Certified correlations of a spin-½ Heisenberg strip with three sites, one triangle and one square per cell

Each cell n ∈ ℤ has spins aₙ, bₙ and cₙ of length ½ (ħ = 1), and

H = Σₙ [aₙ·bₙ + 0.75 aₙ·cₙ + aₙ·aₙ₊₁ + bₙ·cₙ + cₙ·aₙ₊₂].

Bound the mean of O = bₙ·aₙ₊₁, averaged over n, in every ground state, and then other correlations.

Bounds are rounded outwards (lower ones down, upper ones up). Widths come from the printed bounds.

The spectrum of O runs from −0.75 to 0.25. A matrix-product state of bond dimension χ = 48 has energy at most U = −1.3248 per cell. A ground state of H is a trial state for H + tΣₙO, so if that operator's energy is at least L(t), then t⟨O⟩ ≥ L(t) − U.

For t = 2, that operator is the sum of the translates of

K = a₂·b₂ + 0.75 a₂·c₂ + a₂·a₃ + b₂·c₂ + c₁·a₃ + 2 b₂·a₃.

The sectors of K begin at −2.323 for total spin ½, −1.419 for 3/2 and 1.6875 for 5/2. So ⟨O⟩ ≥ (−2.323 + 1.3248)/2 ≥ −0.500.

Averaged over translations, any state's density matrix on the consecutive sites c₁, a₂, b₂, c₂, a₃, b₃, c₃, a₄, b₄, c₄, a₅ (written c₁…a₅) has equal marginals on its first and last eight spins. Minimizing the energy over all such matrices, at round values of t picked with hindsight from the optimization below, gives:

t | L(t) | ⟨O⟩
−2 | −1.587 | ≤ 0.132
−1 | −1.435 | ≤ 0.111
−0.5 | −1.382 | ≤ 0.115
0.1 | −1.3535 | ≥ −0.287
0.2 | −1.3609 | ≥ −0.181
0.5 | −1.426 | ≥ −0.203

With t optimized for each side, and shown rounded, the interval closes as follows. Each row rests on separate certificates, which are not printed. At infinite t, H drops out, which leaves a bound on O alone, such as an end of its spectrum. Widths are fractions of the operator's spectral range.

best cluster tried of each length, by L(0) | L(0) | best t (lower, upper) | ⟨O⟩ | width | time
c₁…a₃ | −1.611 | 1.63, −∞ | −0.476 to 0.25 | 73% | 0.05 s
b₁…a₃ | −1.577 | 1.847, −∞ | −0.474 to 0.25 | 72% | 0.07 s
b₁…b₃ | −1.562 | 1.55, −2.5 | −0.420 to 0.232 | 65% | 0.08 s
c₁…a₄ | −1.395 | 0.496, −1.194 | −0.247 to 0.129 | 38% | 0.1 s
b₁…a₄ | −1.374 | 0.3934, −0.90 | −0.218 to 0.112 | 33% | 0.2 s
c₁…c₄ | −1.360 | 0.378, −0.774 | −0.221 to 0.108 | 33% | 0.6 s
c₁…a₅ | −1.352 | 0.239, −0.76 | −0.175 to 0.108 | 28% | 3 s

Without any U, c₁…a₅ allows −0.75 to 0.25; with U = −0.779 (χ = 1), −0.618 to 0.25; with U = −1.05 (χ = 2), −0.496 to 0.25; with U = −1.27 (χ = 4), −0.303 to 0.156; with U = −1.313 (χ = 8), −0.218 to 0.122.

The same method bounds other means. The last two columns, from the density matrix that gives L(0) and from the trial state, are uncertified.

operator | spectral range | proved on c₁…a₅ | width | at L(0) | trial state
aₙ·bₙ | 1 | −0.457 to 0.122 | 58% | −0.258 | −0.199
aₙ·cₙ | 1 | −0.178 to 0.134 | 31% | −0.009 | 0.004
aₙ·aₙ₊₁ | 1 | −0.468 to −0.066 | 40% | −0.237 | −0.257
bₙ·cₙ | 1 | −0.721 to −0.240 | 48% | −0.416 | −0.480
cₙ·aₙ₊₂ | 1 | −0.583 to −0.151 | 43% | −0.434 | −0.392
cₙ·aₙ₊₁ | 1 | 0.009 to 0.180 | 17% | 0.105 | 0.100
bₙ·aₙ₊₁ | 1 | −0.175 to 0.108 | 28% | 0.002 | −0.021
cₙ·bₙ₊₁ | 1 | −0.132 to 0.127 | 26% | 0.003 | 0.026
bₙ·bₙ₊₁ | 1 | −0.291 to 0.047 | 34% | −0.080 | −0.098

The signs of ⟨aₙ·bₙ⟩, ⟨aₙ·cₙ⟩, ⟨bₙ·aₙ₊₁⟩, ⟨cₙ·bₙ₊₁⟩ and ⟨bₙ·bₙ₊₁⟩ stay open.